Laser alignment of 2-iodo-1,3-butadiene at 20 GW/cm²

Treat 2-iodo-1,3-butadiene (SMILES C=CC(=C)I), with the dihedral C–C–C–C near 180°, as a rigid rotor with polarizabilities 14.6, 16.13 and 8.77 Å³ along its principal axes of inertia a, b and c (B3LYP/def2-SVPD), in a linearly polarized, nonresonant laser. With no angular momentum about the polarization, a state is a function of the polarization's direction n = (x, y, z) in that frame. In GHz, with L = −i n×∇ on the unit sphere, rounded rotational constants, a coupling of 0.3163 per Å³·GW/cm² and an isotropic shift dropped,

H = 4.59 L_x² + 1.83 L_y² + 1.31 L_z² − 36.9x² − 46.6y².

Ignoring nuclear spin, bound the ground level E, the distance δ to the lowest level that is odd under n → −n, and the alignment ⟨y²⟩. All claims are about this model, not about experiment.

Bounds, including derived ones, are rounded outwards (lower ones down, upper ones up). Percentages come from the printed numbers.

Write X = x², Y = y² and Z = z², so that X + Y + Z = 1. Since ‖(iL_x − w·yz)ψ‖² ≥ 0, L_x² ≥ w(Z − Y) − w²YZ for any real w, and cyclically for the other axes. The choices w = (−2.524, 2.69, 1.55) give

4.59 L_x² ≥ −11.58516(Z − Y) − 29.24094384YZ,
1.83 L_y² ≥ 4.9227(X − Z) − 13.242063ZX,
1.31 L_z² ≥ 2.0305(Y − X) − 3.147275XY,

so H ≥ U ≈ −34.008X − 32.984Y − 16.508Z − 29.241YZ − 13.242ZX − 3.147XY. A quadratic on a triangle is lowest at a corner, or at a stationary point of an edge or of the inside. The corners give −34.008, −32.984 and −16.508, and the stationary points −34.377 at (0, 0.782, 0.218) and −34.366 at (0.663, 0.337, 0). Hence E ≥ −34.38, where the potential alone gives −46.6.

The table shows what each square is worth, with the other w's optimized again. If the w's add to zero, U is the local energy of the exponential of a quadratic form, as in Barta's method. Slack is the distance to the best upper bound below, −33.0345594, relative to the zero-point energy 13.6.

choice | bound | slack
all three free | −34.38 | 9.9%
sum zero: (−2.54, 1.73, 0.81) | −34.83 | 13%
without 4.59 L_x² | −42.20 | 67%
without 1.83 L_y² | −35.99 | 22%
without 1.31 L_z² | −35.44 | 18%

From above, |y|² has ⟨y²⟩ = 5/7 and energy 5.9·4/3 − 46.6·5/7 − 36.9/7, so E ≤ −30.69, too high by 17% of the zero-point energy. To converge, keep the spherical harmonics of one parity up to degree J (Ritz's upper bound), and among the rest replace the potential by −46.6. That lowers H and leaves only degree J + 2 coupled, while higher degrees lie above 1.31(J + 4)(J + 5) − 46.6.

J (even, odd) | E | odd level | δ | time
0, 1 | [−41, −27] | [−33.3, −29.4] | [−7, 12] | 10 ms
2, 3 | [−33.14, −32.83] | [−31.268, −31.231] | [1.56, 1.91] | 10 ms
4, 5 | [−33.0350, −33.0327] | [−31.26116, −31.26102] | [1.7715, 1.7740] | 20 ms
6, 7 | [−33.0345663, −33.0345594] | [−31.26114088, −31.26114070] | [1.77341, 1.77343] | 20 ms

This passes the three squares at J = 2. Without the laser δ would be 3.14, so it is now 0.56 of that. E is concave in the coefficient 46.6 of −y², with slope −⟨y²⟩. It is at least −32.781 at 46.1 and −33.2938 at 47.1, and at most −33.0345 midway. So (−32.781 + 33.0345)/0.5 ≤ ⟨y²⟩ ≤ (−33.0345 + 33.2938)/0.5, and the b axis of 2-iodo-1,3-butadiene has 0.507 ≤ ⟨y²⟩ ≤ 0.519. The last Ritz state has means (0.339, 0.513, 0.149) for (X, Y, Z), uncertified.

Gaps and ratios use the printed bounds unless stated. Intermediate decimals and uncertified values are each rounded from full precision.